Anticommutators of three-fermion operators for the Hubbard model on a graph of six sites and six bonds

The number of electrons is free. H is the hopping below for each spin, plus U(n↑ − ½)(n↓ − ½) on each site. Enclose the lowest eigenvalue E₀ for
  (a) the hopping (−4c₁†c₂ − 4c₂†c₃ − 3c₂†c₄ − 2c₃†c₅ − 4c₄†c₅ − 4c₄†c₆ + h.c.), with U = 32
  (b) the hopping (−c₁†c₂ − 4c₂†c₃ − 4c₂†c₄ − c₃†c₅ − 4c₄†c₅ − c₄†c₆ + h.c.), with U = 24, 24, 16, 24, 16, 24 site by site
  (c) the hopping (−4c₁†c₂ − c₂†c₃ − 4c₂†c₄ − 4c₃†c₅ − c₄†c₅ − 4c₄†c₆ + h.c.), with U = 8
  (d) the hopping (−4c₁†c₂ − 2c₂†c₃ − 4c₂†c₄ − 4c₃†c₅ − 2c₄†c₅ − 4c₄†c₆ + h.c.), with U = 24

Bounds are rounded outwards (lower ones down, upper ones up). Percentages come from the rounded numbers as printed.

(a) For the annihilator χ of one site and spin, let ζ = 2n − 1 for the opposite spin there. Let η be (U/8)ζχ plus each neighbour's annihilator times a share of that bond's hopping. Then η†η + ηη† is the number r², the sum of the squared coefficients. With A = rχ + η and B = rχ − η, A†A + BB† = 2r(r + K), where K is the site's shares of the bonds plus half its interaction. So K ≥ −r. Take
  at c₁, η = 4ζc₁ − 2c₂, r² = 16 + 4 = 20
  at c₂, η = 4ζc₂ − 2c₁ − 2c₃ − (3/2)c₄, r² = 16 + 4 + 4 + 9/4 = 105/4
  at c₃, η = 4ζc₃ − 2c₂ − c₅, r² = 16 + 4 + 1 = 21
  at c₄, η = 4ζc₄ − (3/2)c₂ − 2c₅ − 2c₆, r² = 16 + 9/4 + 4 + 4 = 105/4
  at c₅, η = 4ζc₅ − c₃ − 2c₄, r² = 16 + 1 + 4 = 21
  at c₆, η = 4ζc₆ − 2c₄, r² = 16 + 4 = 20
Each bond's two shares add up to its hopping, so H is the sum of the K over sites and spins, and E₀ ≥ −2(2√5 + √105/2 + √21 + √105/2 + √21 + 2√5) = −8√5 − 4√21 − 2√105 ≥ −56.7128.

For an upper bound, use a product of dimers, between which hopping has mean 0. A dimer with hopping t and repulsions U and U′ has the ground-state energy −√(4t² + (U + U′)²/16), and a lone electron has −U/4. Take the dimers 1–2, 3–5 and 4–6. Then E₀ ≤ −√(64 + 256) − √(16 + 256) − √(64 + 256) = −16√5 − 4√17 ≤ −52.2695.

Hence −56.7128 ≤ E₀ ≤ −52.2695, a gap of 104% of the trial energy's depth below the level of separate atoms (at −48). Numerically (uncertified) E₀ ≈ −54.3346, so the lower bound has 54% of the slack.

(b) Take
  at c₁, η = 3ζc₁ − (1/2)c₂, r² = 9 + 1/4 = 37/4
  at c₂, η = 3ζc₂ − (1/2)c₁ − (5/2)c₃ − 2c₄, r² = 9 + 1/4 + 25/4 + 4 = 39/2
  at c₃, η = 2ζc₃ − (3/2)c₂ − (1/2)c₅, r² = 4 + 9/4 + 1/4 = 13/2
  at c₄, η = 3ζc₄ − 2c₂ − (5/2)c₅ − (1/2)c₆, r² = 9 + 4 + 25/4 + 1/4 = 39/2
  at c₅, η = 2ζc₅ − (1/2)c₃ − (3/2)c₄, r² = 4 + 1/4 + 9/4 = 13/2
  at c₆, η = 3ζc₆ − (1/2)c₄, r² = 9 + 1/4 = 37/4
So E₀ ≥ −2(√37/2 + √78/2 + √26/2 + √78/2 + √26/2 + √37/2) = −2√26 − 2√37 − 2√78 ≥ −40.0271.

Take the dimers 2–3 and 4–5, and one electron on each remaining site. Then E₀ ≤ −√(64 + 100) − √(64 + 100) − 6 − 6 = −12 − 4√41 ≤ −37.6124.

Hence −40.0271 ≤ E₀ ≤ −37.6124, a gap of 43% of the trial energy's depth below the level of separate atoms (at −32). Numerically E₀ ≈ −38.4298, so the lower bound has 66% of the slack.

(c) Take
  at c₁, η = ζc₁ − c₂, r² = 1 + 1 = 2
  at c₂, η = ζc₂ − 3c₁ − (1/2)c₃ − 2c₄, r² = 1 + 9 + 1/4 + 4 = 57/4
  at c₃, η = ζc₃ − (1/2)c₂ − 2c₅, r² = 1 + 1/4 + 4 = 21/4
  at c₄, η = ζc₄ − 2c₂ − (1/2)c₅ − 3c₆, r² = 1 + 4 + 1/4 + 9 = 57/4
  at c₅, η = ζc₅ − 2c₃ − (1/2)c₄, r² = 1 + 4 + 1/4 = 21/4
  at c₆, η = ζc₆ − c₄, r² = 1 + 1 = 2
So E₀ ≥ −2(√2 + √57/2 + √21/2 + √57/2 + √21/2 + √2) = −4√2 − 2√21 − 2√57 ≥ −29.9217.

Take the dimers 1–2, 3–5 and 4–6. Then E₀ ≤ −√(64 + 16) − √(64 + 16) − √(64 + 16) = −12√5 ≤ −26.8328.

Hence −29.9217 ≤ E₀ ≤ −26.8328, a gap of 21% of the trial energy's depth below the level of separate atoms (at −12). Numerically E₀ ≈ −28.5890, so the upper bound has 57% of the slack.

(d) Take
  at c₁, η = 3ζc₁ − 2c₂, r² = 9 + 4 = 13
  at c₂, η = 3ζc₂ − 2c₁ − c₃ − 2c₄, r² = 9 + 4 + 1 + 4 = 18
  at c₃, η = 3ζc₃ − c₂ − 2c₅, r² = 9 + 1 + 4 = 14
  at c₄, η = 3ζc₄ − 2c₂ − c₅ − 2c₆, r² = 9 + 4 + 1 + 4 = 18
  at c₅, η = 3ζc₅ − 2c₃ − c₄, r² = 9 + 4 + 1 = 14
  at c₆, η = 3ζc₆ − 2c₄, r² = 9 + 4 = 13
So E₀ ≥ −2(√13 + 3√2 + √14 + 3√2 + √14 + √13) = −12√2 − 4√13 − 4√14 ≥ −46.3594.

Take the dimers 1–2, 3–5 and 4–6. Then E₀ ≤ −√(64 + 144) − √(64 + 144) − √(64 + 144) = −12√13 ≤ −43.2666.

Hence −46.3594 ≤ E₀ ≤ −43.2666, a gap of 43% of the trial energy's depth below the level of separate atoms (at −36). Numerically E₀ ≈ −44.4719, so the lower bound has 61% of the slack.